Is there a complete gap above band 1 of a hexagonal lattice with plane group p31m?

An atom in the infinite continuum has H = −∇² + V with

V = −2 [cos(2x − y) + cos(x − 2y) + cos(x + y)] + 1.5 [sin(3x − 2y) + sin(3x − y) − sin(2x − 3y) − sin(2x + y) − sin(x − 3y) − sin(x + 2y)].

The coordinates are the phases bᵢ·r of the cell's reciprocal basis, so ∇² = ∂x² + ∂x∂y + ∂y², with energies in units of ħ²b₁²/2m. Reciprocal vectors G = (h, j) have integer entries, and |G|² = h² + hj + j². Bound Δ = min E₂(k) − max E₁(k), over the whole Brillouin zone of the primitive cell.

Bounds are rounded outwards (lower ones down, upper ones up), and squared distances are rounded up. Percentages and bounds on Δ come from the printed numbers, unless marked “before rounding” or “by slope”.

Term by term V ≥ −(2×3 + 1.5×6) = −15, and subdividing the cell proves V ≥ v = −6.22. Treated as separate oscillators (uncertified), the wells give no gap above band 1, to the digits shown.

well at (in units of π) | per primitive cell | V | curvatures κ | quanta √(2κ) | lowest level
(0, 0.35) | 3 | −6.21 | 10.1, 30.7 | 4.49, 7.84 | −0.05
(0, 0) | 3 | −6.00 | 9.00, 9.00 | 4.24, 4.24 | −1.76

Symmetry and time reversal leave 1/12 of the zone, a triangle with corners Γ = (0, 0), M = (1/2, 0) and K = (1/3, 1/3), where |k|² ≤ 1/3. Plane waves up to a cutoff give upper bounds. On the rest H(k) ≥ d(G) = (|G| − |k|max)² − 6.22. If every d exceeds −2.2, subtracting Σ V|G⟩⟨G|V/(d + 2.2) over them (Schur) gives a lower matrix, whose levels below −2.2 are lower bounds at every k. Where a coarse search puts the edges, the two matrices give:

G² up to | waves | least d | E₁ at K | E₂ at Γ
3 | 13 | (√4 − 0.577)² − 6.22 ≈ −4.2 | ≤ −1.883, no lower bound | ≤ −1.354, no lower bound
4 | 19 | (√7 − 0.577)² − 6.22 ≈ −1.9 | [−35.880, −1.907] | [−19.421, −1.836]
13 | 55 | (√16 − 0.577)² − 6.22 ≈ 5.5 | [−2.627, −2.487] | [−2.304, −2.271]
27 | 97 | (√28 − 0.577)² − 6.22 ≈ 16.0 | [−2.5608, −2.5516] | [−2.2879, −2.2867]
49 | 187 | (√52 − 0.577)² − 6.22 ≈ 37.8 | [−2.557812, −2.557742] | [−2.287452, −2.287447]

With 187 waves, the symmetry points and corners show that Δ ≤ −2.287 + 2.558 = 0.271:

k | levels for V = 0 | E₁ | E₂
Γ | 0, 1 (×6) | [−2.562, −2.561] | [−2.288, −2.287]
M | 1/4 (×2) | [−2.559, −2.558] | [−2.275, −2.274]
K | 1/3 (×3) | [−2.558, −2.557] | [−2.265, −2.264]

In between, use that H(k) − |k|² is affine in k. Cut the domain into six cells and freeze the lowest state of each centre. Its energy is at least E₁ and convex in k, so the corners prove E₁ ≤ −2.529, as the worst cell keeps the better bound that the same test gave on a larger cell, from which it was cut:

corners | top Ritz value there | bound kept from a larger cell
Γ, (1/4, 0), (1/6, 1/6) | −2.532, −2.550, −2.543 | –
(1/6, 1/6), (1/3, 1/12), K | −2.543, −2.549, −2.527 | −2.529 on (1/6, 1/6), M, K
(1/4, 0), (1/3, 1/12), (1/6, 1/6) | −2.553, −2.551, −2.552 | –
(1/4, 0), M, (1/3, 1/12) | −2.543, −2.541, −2.556 | –
(1/3, 1/12), (5/12, 1/6), K | −2.542, −2.555, −2.541 | –
(1/3, 1/12), M, (5/12, 1/6) | −2.551, −2.551, −2.551 | –

For E₂, cut the domain afresh, and in each cell add to the lower matrix a large multiple of the projector on the centre's lowest state. That has rank one, so the least eigenvalue μ is still at most E₂. For any point c, μ − |k − c|² is concave in k, so its least value at the corners bounds the whole cell. With rounded entries this gives E₂ ≥ −2.301:

corners | μ there | c | squared distance to c | least difference
Γ, (1/8, 0), (1/12, 1/12) | −2.288, −2.287, −2.287 | (0.04, 0.04) | 0.005, 0.006, 0.006 | −2.293
(1/12, 1/12), (1/4, 0), (1/6, 1/6) | −2.287, −2.284, −2.282 | (0.15, 0.08) | 0.005, 0.009, 0.010 | −2.293
(1/8, 0), (1/4, 0), (1/12, 1/12) | −2.287, −2.284, −2.287 | (0.15, 0.04) | 0.004, 0.008, 0.004 | −2.292
(1/6, 1/6), (1/3, 1/12), K | −2.282, −2.278, −2.266 | (0.23, 0.23) | 0.013, 0.018, 0.033 | −2.299
(1/4, 0), M, (1/6, 1/6) | −2.284, −2.276, −2.282 | (0.32, 0.08) | 0.017, 0.025, 0.018 | −2.301
(1/3, 1/12), M, K | −2.278, −2.275, −2.265 | (0.4, 0.15) | 0.014, 0.018, 0.026 | −2.293

Conversely, E₁ ≥ −2.557812 at K and E₂ ≤ −2.287447 at Γ, so Δ ≤ 0.270365. The slack is the distance to that, as a share of its size. Now bisect the worst cell repeatedly, each half keeping its parent's bound if that is better. Here the corner values and distances aren't rounded. For comparison, the last column uses only that √(E + 6.22) has slope at most 1 in k, with at least as many cells.

cells | max E₁ ≤ | min E₂ ≥ | Δ ≥ | slack | time | Δ ≥, by slope
1 + 1 | −2.442 | −2.362 | 0.080 | 70% | 85 ms | −2.426
6 + 6 | −2.529 | −2.300 | 0.229 | 15% | 0.6 s | −1.016
24 + 24 | −2.5521 | −2.2878 | 0.2643 | 2.2% | 2.5 s | −0.372
100 + 100 | −2.55695 | −2.28746 | 0.26949 | 0.32% | 10 s | −0.045
400 + 100 | −2.557731 | −2.287452 | 0.270279 | 0.032% | 17 s | 0.119

So 0.270279 ≤ Δ ≤ 0.270365, and the gap is complete. Before rounding, the cutoff's uncertainty in the two levels behind the upper bound makes up 86% of this interval. Discarding the cells whose bounds rule them out puts the minimum within 0.15 of Γ, up to symmetry.

The same proof at other depths gives:

V scaled by | max E₁ | min E₂ | Δ
0.25 | [0.061, 0.062] | [0.037, 0.039] | [−0.025, −0.022]
0.5 | [−0.642, −0.641] | [−0.544, −0.543] | [0.097, 0.099]
0.75 | [−1.550, −1.549] | [−1.355, −1.353] | [0.194, 0.197]
1 | [−2.557812, −2.557731] | [−2.287452, −2.287447] | [0.270279, 0.270365]

The gap opens between 0.25 and 0.5 times this depth.